Four protons and five neutrons in the 0g9/2 shell with a delta force: bounds on the lowest T = 1/2 level

Four protons and five neutrons occupy one j = 9/2 orbit, a finite basis of 20 states, as in the simplest model of ⁸⁹Ru on a ⁸⁰Zr core. In MeV,
H = −2 n₀ − 2.06 n₁ − 0.48 n₂ − 0.9 n₃ − 0.25 n₄ − 0.73 n₅ − 0.15 n₆ − 0.8 n₇ − 0.08 n₈ − 1.45 n₉,
where n_J counts the pairs of angular momentum J = 0, …, 9 (isospin 1 for even J, 0 for odd). The pair energies are those of an attractive contact force whose spin-triplet strength is 2 times its singlet strength, scaled and rounded. Bound E, the lowest of the 1,548 levels with isospin T = 1/2 and any total spin I.

Bounds are rounded outwards (lower ones down, upper ones up), and the certificate's collected terms down. Gaps and percentages come from the printed numbers.

⟨H⟩ depends only on the mean n_J ≥ 0, so minimizing it under any conditions that every state obeys bounds E from below. There are 9·8/2 = 36 pairs, so E ≥ 36·(−2.06) = −74.16. Written as a sum over pairs, T² fixes Y = n₀ + n₂ + n₄ + n₆ + n₈ at T(T + 1)/2 + 3·9·7/8 = 24. These sum rules give −72.72, at n₀ = 24 and n₁ = 12.

The square of the rank-k multipole operator (k = 1, …, 9) can't be negative. Recoupled into pairs, it is G_k = 9 + 2 Σ R_k(J) n_J ≥ 0, with R_k(J) = −10(−1)^J{9/2 9/2 J; 9/2 9/2 k} (a 6j symbol). The isovector one (k ≥ 1) is G′_k = 27 + 2 (Σ_(J even) − 3 Σ_(J odd)) R_k(J) n_J ≥ 0. The SO(5) quasi-spin Casimir gives n₀ = [(9 − v)(17 − v)/4 + t(t + 1) − 3/4]/10 at seniority v and reduced isospin t. State counting allows (v, t) = (1, 1/2), (3, 3/2), (3, 1/2), (5, 5/2) and (5, 3/2), with n₀ = 16/5, 12/5, 21/10, 2 and 3/2, and four more, down to 0, so n₀ ≤ 16/5.

Of these 19 inequalities the minimum violates eight. Each step imposes the violated one that raises the bound most. Only the closest runners-up are named, and bounds come from the unrounded minima.
1. Imposing n₀ ≤ 16/5 gives E ≥ −41.11, at n₀ = 16/5, n₁ = 12 and n₂ = 104/5. In its place, G₅ (which was −48) would give −44.13, G₃ (which was −57) would give −45.50 and G′₉ (which was −80) would give −45.77.
2. G₁ = 9 − (198 n₀ + 190 n₁ + 174 n₂ + 150 n₃ + 118 n₄ + 78 n₅ + 30 n₆ − 26 n₇ − 90 n₈ − 162 n₉)/99 is −57.0 there. Imposing G₁ ≥ 0 gives E ≥ −32.53, at n₀ = 16/5, n₁ ≈ 11.57, n₈ = 104/5 and n₉ ≈ 0.428. In its place, G′₉ (which was −61) would give −33.22, G₃ (which was −30) would give −36.51 and G₈ (which was −3.1) would give −39.22.
3. G₃ = 9 − (6006 n₀ + 4550 n₁ + 2093 n₂ − 555 n₃ − 2429 n₄ − 2709 n₅ − 1120 n₆ + 1568 n₇ + 2940 n₈ − 1764 n₉)/3003 is −35.0 there. Imposing G₃ ≥ 0 gives E ≥ −31.06, at n₀ = 16/5, n₂ ≈ 13.07, n₆ ≈ 5.20, n₈ ≈ 2.53 and n₉ = 12. In its place, G′₉ (which was −36) would give −31.72.
4. G′₁ = 27 − (198 n₀ − 570 n₁ + 174 n₂ − 450 n₃ + 118 n₄ − 234 n₅ + 30 n₆ + 78 n₇ − 90 n₈ + 486 n₉)/99 is −61 there. Imposing G′₁ ≥ 0 gives E ≥ −30.42, at n₀ = 16/5, n₁ ≈ 4.26, n₂ ≈ 3.47, n₆ ≈ 13.82, n₈ ≈ 3.51 and n₉ ≈ 7.74. In its place, G₉ (which was −12) would give −30.62.
5. G′₂ = 27 + (66 n₀ − 174 n₁ + 43 n₂ − 69 n₃ + n₄ + 57 n₅ − 32 n₆ + 96 n₇ − 12 n₈ − 108 n₉)/33 is −24.5 there. Imposing G′₂ ≥ 0 gives E ≥ −28.34, at n₀ = 16/5, n₁ ≈ 2.82, n₂ ≈ 3.10, n₄ ≈ 8.44, n₅ ≈ 2.11, n₈ ≈ 9.26 and n₉ ≈ 7.07. In its place, G₅ (which was −3.1) would give −28.97.
6. G₅ = 9 − (858 n₀ + 338 n₁ − 247 n₂ − 387 n₃ − 17 n₄ + 339 n₅ + 104 n₆ − 376 n₇ + 204 n₈ − 36 n₉)/429 is −2.98 there. Imposing G₅ ≥ 0 gives E ≥ −28.07, at n₀ = 16/5, n₁ ≈ 3.0227, n₂ ≈ 1.3181, n₃ ≈ 0.51408, n₄ ≈ 10.7064, n₇ ≈ 2.0155, n₈ ≈ 8.7755 and n₉ ≈ 6.4477.
7. G₇ = 9 − (43758 n₀ − 5746 n₁ − 21216 n₂ + 11424 n₃ + 11288 n₄ − 19176 n₅ + 12597 n₆ − 4603 n₇ + 927 n₈ − 81 n₉)/21879 is −1.04 there. Imposing G₇ ≥ 0 gives E ≥ −27.95, at n₀ ≈ 2.94, n₁ ≈ 3.35, n₂ ≈ 1.46, n₄ ≈ 10.89, n₅ ≈ 0.0947, n₇ ≈ 2.19, n₈ ≈ 8.71 and n₉ ≈ 6.37. In its place, G′₄ (which was −0.46) would give −28.05.
8. G′₄ = 27 + (2574 n₀ − 4602 n₁ + 39 n₂ + 3123 n₃ − 1051 n₄ + 153 n₅ + 984 n₆ − 1992 n₇ − 1116 n₈ − 972 n₉)/1287 is −3.7 there. Imposing G′₄ ≥ 0 gives E ≥ −27.94, at n₀ ≈ 3.08, n₁ ≈ 2.98, n₂ ≈ 1.76, n₃ ≈ 0.474, n₄ ≈ 10.31, n₅ ≈ 0.259, n₇ ≈ 1.75, n₈ ≈ 8.85 and n₉ ≈ 6.53.
Now all 19 hold, and n₀ ≤ 16/5 is no longer tight. For a certificate, subtract the conditions with rounded multipliers, collect terms, and give all 36 pairs the lowest coefficient:
H ≥ H − 0.2687 G₁ − 0.305 G₃ − 0.1307 G′₁ − 0.09244 G′₂ − 0.2829 G₅ − 0.1236 G₇ − 0.002692 G′₄ − 1.178 (Y − 24)
≥ 13.3527 − 1.1465 n₀ − 1.1473 n₁ − 1.1468 n₂ − 1.1473 n₃ − 1.1467 n₄ − 1.1472 n₅ − 1.0934 n₆ − 1.1471 n₇ − 1.1468 n₈ − 1.1469 n₉
≥ 13.3527 − 36·1.1473 ≥ −27.96. The unrounded certificate, which isn't printed, proves the stronger −27.94.
Leaving out one group at a time, the linear program falls to −30.62 without the G′_k and to −28.77 without the odd-rank G_k, and can spare seniority or the even-rank G_k.

Trial states in this sector bound E from above. The one of seniority 1, with n_J ≈ 3.20, 0.65, 2.36, 1.53, 4.25, 2.40, 6.15, 3.27, 8.04, 4.15, gives E ≤ −23.26. The best T = 1/2 vector in 3,067 determinants (0.2 s), with n_J ≈ 2.76, 1.21, 3.14, 1.33, 4.62, 1.83, 5.70, 2.55, 7.77, 5.08, gives E ≤ −24.09. The best vector's excess of 3.87 MeV over −27.96 comes from the certificate's terms (multiplier times value in the unrounded state), led by 0.09244·13.2 for G′₂ (32%), 0.1307·6.14 for G′₁ (21%), 0.2829·1.85 for G₅ (14%), 0.305·1.26 for G₃ (10%) and 0.0539·5.70 for n₆ (8%).

For O of the form a†a†a† (T1) or a†a†a (T2), the three-body terms of O†O + OO† ≥ 0 cancel, which leaves 49 matrix conditions on the n_J, of size ≤ 10. Step 8 violates 34, above all T2 at rank 1/2 and isospin 1/2. That one implies 3 n₀ − 74 n₁ + 31 n₂ + 81 n₃ + 72 n₅ + 25 n₆ + 5 n₇ − 23 n₈ + n₉ ≥ 0, where step 8 has −288, and this cut alone gives −27.59. With all 49, a minimum (uncertified) has n_J ≈ 3.08, 1.55, 3.39, 1.12, 4.50, 1.59, 5.67, 2.25, 7.36, 5.48.
conditions | E ≥ | gap | time
sum rules | −72.72 | 858% | <1 ms
linear program | −27.94 | 68% | 4 ms
+ T1 | −27.36 | 58% | 50 ms
+ T2 | −25.48 | 25% | 0.1 s
Gaps to the upper bound are shares of the 5.67 MeV of binding below −18.42, the mean energy of all T = 1/2 states. So −25.48 ≤ E ≤ −24.09 MeV, with the lower bound from the T2 row, whose own certificate isn't printed.

With four protons, other numbers of neutrons and the least isospin that each allows, the two lower bounds and the upper one are:
neutrons | levels | linear program | + T1, T2 | E ≤
3 | 805 | −19.65 | −17.66 | −16.27
4 | 782 | −24.16 | −21.79 | −21.65
5 | 1,548 | −27.94 | −25.48 | −24.09
6 | 1,692 | −31.67 | −28.98 | −28.64
7 | 1,163 | −35.16 | −32.44 | −30.98
The second difference E(4) + E(6) − 2E(5) is therefore between −2.59 and 0.67 MeV. Its sign is left open.